Moment hierarchy for the mixed-spin (1/2, 5/2) Heisenberg model on the bond-decorated PtS net, J = (1, 0.6)

Spins 1/2 (A and C sites) and 5/2 (B sites) sit on the infinite PtS net with an extra site on every bond. Its 3D cell has twelve sites (A1, A2, B1, B2, C1 to C8), and C3(0,1,0) is C3 shifted by (0,1,0) cells. Each cell's 16 bonds form two symmetry classes:
class 1, J₁ = 1: A1–C1, A1–C2, A1–C3(0,1,0), A1–C7, A2–C4, A2–C5, A2–C6, A2–C8 (making four-arm stars)
class 2, J₂ = 0.6: B1–C1, B1–C3, B1–C4, B1–C5(−1,0,0), B2–C2(0,0,−1), B2–C6(−1,0,0), B2–C7(0,−1,−1), B2–C8 (making four-arm stars)
H = Σ J Sᵢ·Sⱼ counts each bond once, with ħ = 1. Bound the ground-state energy per site, e.

Bounds and proved ranges are rounded outwards (lower ends down, upper ends up), and a tiny safety margin can shift even round values. Gaps and percentages come from the printed numbers.

Let c₁, c₂ be the means of ⟨S·S⟩ over each class. Then e = (2/3)c₁ + 0.4 c₂. Squares give a first bound. Their four-spin terms cancel by S×S = iS, and an unbonded pair is given its extreme S·S.
Let S be A1's spin, and L₁ the sum over C1, C2, C3(0,1,0), C7. For U = −3S − 0.5 L₁ + iS×L₁ and V = 1.5 + S·L₁,
  0 ≤ U†·U + V² = 9 + 10S·L₁ + L₁².
On average S·L₁ = 4c₁ and L₁² ≤ 6, so 40c₁ ≥ −15.
Let S be C1's spin, and L₁ the spin of A1 and L₂ the spin of B1. For U = −3.3 S − 0.5 L₁ − 0.4 L₂ + iS×(L₁ + 0.8 L₂) and V = 1.7 + S·(L₁ + 0.8 L₂),
  0 ≤ U†·U + V² = 11.0575 + 11.3 S·L₁ + 9.36 S·L₂ + L₁² + 1.6 L₁·L₂ + 0.64 L₂².
On average S·L₁ = c₁, S·L₂ = c₂, L₁² = 0.75, L₁·L₂ ≤ 1.25 and L₂² = 8.75, so 11.3 c₁ + 9.36 c₂ ≥ −19.4075.
Multiplying by 0.004594 and 0.04274 and adding gives e ≥ −0.89839 + R, with the remainder R = −0.00006 c₁ − 0.00005 c₂ (rounded away from zero). Since c₁ ≤ 1/4 and c₂ ≤ 5/4, R ≥ −0.00008. So e ≥ −0.8985.

Any state bounds e from above. These repeat a unit along the given cell vectors, perhaps with commuting or disjoint gates on top, so that interval arithmetic can evaluate them on the infinite lattice.
optimized unit | repeated by | e ≤
twelve unentangled spins | (1,0,0) (0,1,0) (0,0,1) | −0.6666
twelve spins with 16 commuting gates exp(−iθSᶻSᶻ), one a bond, in local axes | (1,0,0) (0,1,0) (0,0,1) | −0.8152
two 12-site clusters | (1,1,0) (1,−1,0) (0,0,1) | −0.8277
one 12-site cluster joined by two 5-site gates | (1,0,0) (0,1,0) (0,0,1) | −0.8507

The matrix ⟨P†Q⟩ over any list of operators is positive semidefinite in every state. A ground state averaged over symmetries keeps its energy, so entries can be equated under translations and 16 point operations, and many vanish or coincide by spin symmetries and time reversal. Optimizing over the remaining entries, or moments, is a semidefinite program, whose dual certificate is verified in interval arithmetic. Lists are centred on A1, B1 and C1, with 1 included, and reach is the sum of an operator's sites' distances from the centre, in bonds. For example, with A1, C1, C2 as sites 0 to 2, the matrix's real part, summed over components, includes
P \ Q | S₀ | S₁ | S₂ | iS₀×S₁ | iS₀×S₂
S₀ | 3/4 | c₁ | c₁ | −c₁ | −c₁
S₁ | c₁ | 3/4 | ⟨S₁·S₂⟩ | c₁ | 0
S₂ | c₁ | ⟨S₁·S₂⟩ | 3/4 | 0 | c₁
iS₀×S₁ | −c₁ | c₁ | 0 | 3/8 − (1/2)c₁ | (1/2)⟨S₁·S₂⟩
iS₀×S₂ | −c₁ | 0 | c₁ | (1/2)⟨S₁·S₂⟩ | 3/8 − (1/2)c₁

rung | operators added (how many at each centre) | moments | e ≥ | relative gap to −0.8507 | uncertified c₁, c₂ | seconds
1 | Sᵢ to reach 1 (5+5+3) | 8 | −1.5247 | 79% | −0.75, −2.56 | <0.1
2 | Sᵢ to reach 5 (59+59+46) | 210 | −1.5247 | 79% | −0.75, −2.56 | 0.1
3 | Sᵢ·Sⱼ on bonds to reach 7 (32+32+32) | 332 | −1.0046 | 18% | −0.50, −1.68 | 0.2
4 | Sᵢ×Sⱼ on bonds to reach 7 (32+32+32) | 572 | −0.8801 | 3.5% | −0.33, −1.66 | 0.5
5 | rank-2 SᵢSⱼ on bonds to reach 7 (32+32+32) | 572 | −0.8801 | 3.5% | −0.33, −1.66 | 0.6
6 | products of spins two steps apart to reach 2 (30+30+21) | 914 | −0.8691 | 2.2% | −0.33, −1.62 | 1
7 | three-spin products to reach 3 (40+40+28) | 1368 | −0.8634 | 1.5% | −0.32, −1.63 | 3
8 | Sᵢ×Sⱼ on bonds to reach 11 (88+88+88); products of spins two steps apart to reach 6 (144+144+114); three-spin products to reach 5 (40+40+52) | 4220 | −0.8618 | 1.3% | −0.32, −1.63 | 44
Rank 2 is the symmetric traceless part of the tensor product, and pairs two steps apart get all three products. Three-spin products live on connected triples, as Sᵢ(Sⱼ·Sₖ) and Sᵢ·(Sⱼ×Sₖ). The levels of a two-arm star require c₁ + c₂ ≥ −2, but rungs 1, 2 and 3 have −3.31, −3.31 and −2.18. Rung 4 has −1.99.

Starting from rung 7's −0.8634, each group of operators is either dropped or extended by one shell, and the extensions' gains were used to choose rung 8:
operators | e ≥ if dropped | next reach (how many) | moments | e ≥ if extended
Sᵢ | −0.8691 | 6 (83+83+86) | 1804 | −0.8633
Sᵢ·Sⱼ on bonds | −0.8636 | 9 (60+60+48) | 1568 | −0.8634
Sᵢ×Sⱼ on bonds | −0.8726 | 9 (60+60+48) | 1765 | −0.8630
rank-2 SᵢSⱼ on bonds | −0.8634 | 9 (60+60+48) | 1965 | −0.8634
products of spins two steps apart | −0.8643 | 4 (66+66+57) | 1781 | −0.8630
three-spin products | −0.8691 | 5 (40+40+52) | 1658 | −0.8633
Dropping Sᵢ×Sⱼ on bonds costs most, 0.0092 or 72% of that rung's gap. Adding Sᵢ·Sⱼ on bonds gained 0.5201 at first, but only 0.0002 of that is lost by dropping them now.

Rung 8 raises the −0.8985 worked out above to −0.8618, with a separate certificate that isn't printed. So −0.8618 ≤ e ≤ −0.8507, which is 0.1841 to 0.1952 below the unentangled state's −0.6666. Quantum Monte Carlo on 1728 sites at temperature 1/20 gives an uncertified −0.8529 ± 0.0002, 80% of the way from the lower bound to the upper. Minimizing and maximizing a mean under rung 7 and e ≤ −0.8507 bounds it too.
symmetry-averaged mean | rung 8, uncertified | best trial state | proved range
c₁ | −0.317 | −0.302 | −0.355 to −0.259
c₂ | −1.626 | −1.624 | −1.695 to −1.535
S·S on A1–B1 (2 steps) | 1.014 | not run | 0.830 to 1.147
S·S on A1–C3 (3 steps) | −0.178 | not run | −0.267 to −0.072
S·S on A1–C4 (3 steps) | −0.177 | not run | −0.246 to −0.092
S·S on A1–A1(0,1,0) (4 steps) | 0.192 | not run | ≥ −0.025
S·S on A1–A2 (4 steps) | 0.190 | not run | not run

At other values of J₂, rung 7 and a state with commuting gates, its repeating unit and angles chosen afresh for each row, give these bounds, beside the rung's uncertified means:
J₂ | e ≥ | e ≤ | relative gap | c₁ | c₂ | S·S on A1–B1
0 | −0.2501 | −0.2471 | 1.2% | −0.38 | −0.07 | 0.05
0.2 | −0.4415 | −0.4233 | 4.3% | −0.36 | −1.52 | 0.94
0.4 | −0.6490 | −0.6168 | 5.2% | −0.34 | −1.59 | 1.00
0.8 | −1.0822 | −1.0162 | 6.5% | −0.30 | −1.66 | 1.04
1 | −1.3043 | −1.2188 | 7.0% | −0.28 | −1.68 | 1.04
1.4 | −1.7549 | −1.6267 | 7.9% | −0.25 | −1.70 | 1.01